Boundary terms in a cluster bound for the extended Hubbard model on a branched chain with five sites per cell at n = 9/10

Spin-½ electrons move on an infinite one-dimensional lattice with sites A, B, C, D and E in each cell. Each cell's bonds, with the far end's cell offset in brackets, are of three types:
  α: A–B, A–D
  β: B–E, C–D
  γ: A–A(1)
Coordination numbers are 4 for A, 2 for B and D, and 1 for C and E.

  H = Σ_bonds [−t T_ij + V n_i n_j] + Σ_sites U d_i,

with T_ij = Σ_σ (c†_iσ c_jσ + h.c.), n_i = n_i↑ + n_i↓ and d_i = n_i↑ n_i↓. Here t = 1, V = 3 and U = 2. There are n = 9/10 electrons per site, or 9/2 per cell, and e is the ground-state energy per site.

Take the cluster A0 B0 C0 D0 A1, with sites numbered 1 to 5 in that order. Sites are named by position, so B1 is site B of cell 1. Which equalities between the means of equivalent operators raise its lower bound on e most, starting from equal weights?

Bounds are rounded outwards (lower ones down, upper ones up). Gaps and percentages come from the printed numbers.

Averaging a ground state over the lattice's symmetries keeps its energy and gives equivalent terms equal means. The equivalent sites are B ~ D and C ~ E. So if a cluster operator h has the same total coefficient, for each type of term, as one cell of H − μ Σ n_i, then 5e − 4.5μ = ⟨h⟩, which is at least the lowest level λ of h over all sectors of particle number and Sᶻ. Each bound has its own best μ, and a cluster's means refer to a mixture of the lowest states of h with the right density. The cluster has the bonds α 12 14, β 34, γ 15. Equal weights give
  h = −(T_12 + T_14 + T_15) − 2 T_34 + (d_1 + d_5) + 2(d_2 + d_4) + 4 d_3 + 3(n_1 n_2 + n_1 n_4 + n_1 n_5) + 6 n_3 n_4 − μ[0.5(n_1 + n_5) + (n_2 + n_4) + 2 n_3],
and e ≥ −0.1110 at μ ≈ 1.63. The largest sector has 100 states. Some of the means that should agree are (uncertified)
  d_1 0.044, d_5 0.024;
  d_2 0.053, d_4 0.126;
  T_12 0.765, T_14 0.211;
  n_1 n_2 0.108, n_1 n_4 0.057;
  n_1 0.252, n_5 0.824;
  n_2 0.935, n_4 0.531.

Upper bounds come from trial states. Uncorrelated sites, filled at random so as to minimize just the on-site terms, have energy 2.43. A Hartree–Fock state in a doubled cell (local spins up to 0.32, a net spin of 0.05 per site, densities that differ by up to 1.17 on equivalent sites) gives e ≤ 0.3048. Matrix-product states of bond dimension 16, 40 and 100 give e ≤ 0.2633, 0.2529 and 0.2499. A gap is the distance from a lower bound to 0.2499, relative to the energy 2.43 − 0.2499 = 2.1801 gained over the uncorrelated sites.

If operators F and G are equivalent in the lattice, a multiple of F − G may be added to h, and the best one forces ⟨F⟩ = ⟨G⟩. We write S_i for the spin at i, X_ij = Σ_σ (c†_iσ c_jσ + h.c.) n_i,−σ and Y_ij = Σ_σ (c†_iσ c_jσ + h.c.)(n_i,−σ − n_j,−σ)². For the five types of operator whose means disagree most, among simple ones on up to three orbitals, imposing just the most violated relation gives
  T_25 − T_45, with mean 0.849: e ≥ −0.0984;
  Y_25 − Y_45, with mean 0.777: e ≥ −0.0958;
  n_5 − n_1, with mean 0.572: e ≥ −0.0815;
  T_12 − T_14, with mean 0.554: e ≥ −0.0859;
  S_4·S_5 − S_2·S_5, with mean 0.535: e ≥ −0.0895.
Each step below makes such trials and keeps the best, reoptimizing all coefficients. An arrow is a translation, and ~ another symmetry.
step | F | G | their sites | ⟨F⟩, ⟨G⟩ before | both after | lower bound | its rise as a share of the starting gap
1 | n_5 | n_1 | A1 → A0 | 0.824, 0.252 | 0.536 | −0.0815 | 8.2%
2 | T_12 | T_14 | A0 B0 ~ A0 D0 | 1.192, 0.245 | 0.546 | 0.0235 | 29%
3 | n_2 | n_4 | B0 ~ D0 | 0.829, 0.526 | 0.639 | 0.0456 | 6.1%
4 | d_1 | d_5 | A0 → A1 | 0.246, 0.014 | 0.212 | 0.0904 | 12%
5 | n_5 d_4 | n_5 d_2 | A1 D0 ~ A1 B0 | 0.141, 0.000 | 0.129 | 0.0996 | 2.5%
6 | n_2 n_5 | n_4 n_5 | B0 A1 ~ D0 A1 | 0.651, 0.483 | 0.460 | 0.1091 | 2.6%
7 | T_25 | T_45 | B0 A1 ~ D0 A1 | 0.555, 0.200 | 0.226 | 0.1159 | 1.9%
8 | X_41 | X_21 | D0 A0 ~ B0 A0 | 0.154, −0.014 | 0.110 | 0.1254 | 2.6%
9 | X_54 | X_52 | A1 D0 ~ A1 B0 | 0.081, −0.117 | 0.076 | 0.1310 | 1.6%

At step 2 the largest mismatch, 0.949 between T_25 and T_45, would have gained 0.0377, against 0.1050 for the one kept. Steps 5, 6, 7, 8 and 9 bring in operators that h did not contain. Rounded to three decimals, the final certificate, at μ = 2.386, adds to h
  0.978(n_5 − n_1) + 0.73(T_12 − T_14) + 0.948(n_2 − n_4) + 1.201(d_1 − d_5) + 0.638(n_5 d_4 − n_5 d_2) + 0.375(n_2 n_5 − n_4 n_5) + 0.341(T_25 − T_45) + 0.719(X_41 − X_21) + 0.179(X_54 − X_52).
With 0, 1, 2, … electrons the lowest levels are about 0.00, −6.47, −9.51, −10.082, −10.082, −10.081, −10.081, −1.89, 10.35, 27.17, 46.14. The proved minimum gives e ≥ [−10.0821 + 2.386 × 4.5]/5 ≥ 0.1309. A separate certificate, not shown, has less rounded coefficients, and its own minimum over all particle numbers gives 0.1310.

Optimizing the weights of H's terms imposes 6 relations and gives 0.1241. Whole families, with P_ij = c†_i↑ c†_i↓ c_j↓ c_j↑ + h.c., S_ij = ½ c†_i σ c_j + h.c. (σ being the Pauli matrices) and R_kij = c†_k↑ c†_k↓ (c_i↓ c_j↑ + c_j↓ c_i↑) + h.c., add to that:
family | more relations | lower bound | share of that gap closed
+ n_k T_ij | 5 | 0.1416 | 14%
+ X_ij | 6 | 0.1367 | 10%
+ T_ij | 1 | 0.1332 | 7.2%
+ d_k T_ij | 5 | 0.1319 | 6.2%
+ n_k S_i·S_j | 5 | 0.1313 | 5.7%
+ S_k·S_ij | 5 | 0.1305 | 5.1%
+ d_k S_i·S_j | 5 | 0.1304 | 5.0%
+ R_kij | 5 | 0.1301 | 4.8%
+ n_i d_j | 6 | 0.1300 | 4.7%
+ Y_ij | 2 | 0.1294 | 4.2%
+ S_i·S_j | 2 | 0.1287 | 3.7%
+ d_i d_j | 2 | 0.1269 | 2.2%
+ n_i n_j | 1 | 0.1262 | 1.7%
+ P_ij | 2 | 0.1257 | 1.3%
+ n_k n_i n_j | 1 | 0.1256 | 1.2%
+ the families on up to two orbitals together | 22 | 0.1514 | 22%
+ the families on up to three orbitals together | 53 | 0.1530 | 23%
The first eight families' largest mismatches at the optimized weights are n_4 T_25 0.385 against n_2 T_45 0.067; X_52 0.272 against X_54 0.072; T_25 0.577 against T_45 0.190; d_4 T_25 0.099 against d_2 T_45 0.007; n_2 S_4·S_5 −0.002 against n_4 S_2·S_5 −0.102; S_4·S_15 −0.030 against S_2·S_15 −0.133; d_2 S_4·S_5 −0.00006 against d_4 S_2·S_5 −0.028; R_125 0.292 against R_145 0.179.
The last row took 0.4 s from a warm start, and the nine chosen relations reach 92% of its gain over their starting point.

The gap 0.0969 of the best bound splits among the terms of H by the difference of their uncertified means:
term | coefficient per site | mean in the bound | in the best trial state | part of the gap
d_i on A | 0.4 | 0.1301 | 0.1602 | 0.012
d_i on B and D | 0.8 | 0.0944 | 0.1456 | 0.041
d_i on C and E | 0.8 | 0.5779 | 0.5453 | −0.026
T_ij on α bonds | −0.4 | 0.4344 | 0.3873 | 0.019
n_i n_j on α bonds | 1.2 | 0.1116 | 0.0859 | −0.031
T_ij on β bonds | −0.4 | 1.4026 | 1.5039 | −0.041
n_i n_j on β bonds | 1.2 | 0.2623 | 0.2845 | 0.027
T_ij on γ bonds | −0.2 | 1.0099 | 0.5355 | 0.095
n_i n_j on γ bonds | 0.6 | 0.0855 | 0.0868 | 0.001

Result: 0.1530 ≤ e ≤ 0.2499, a gap of 4.4%. The lower bound comes from adding the families on up to three orbitals together, by a separate certificate that is not shown. The best mean-field energy found, 0.3048, is too high by 0.0549 to 0.1518.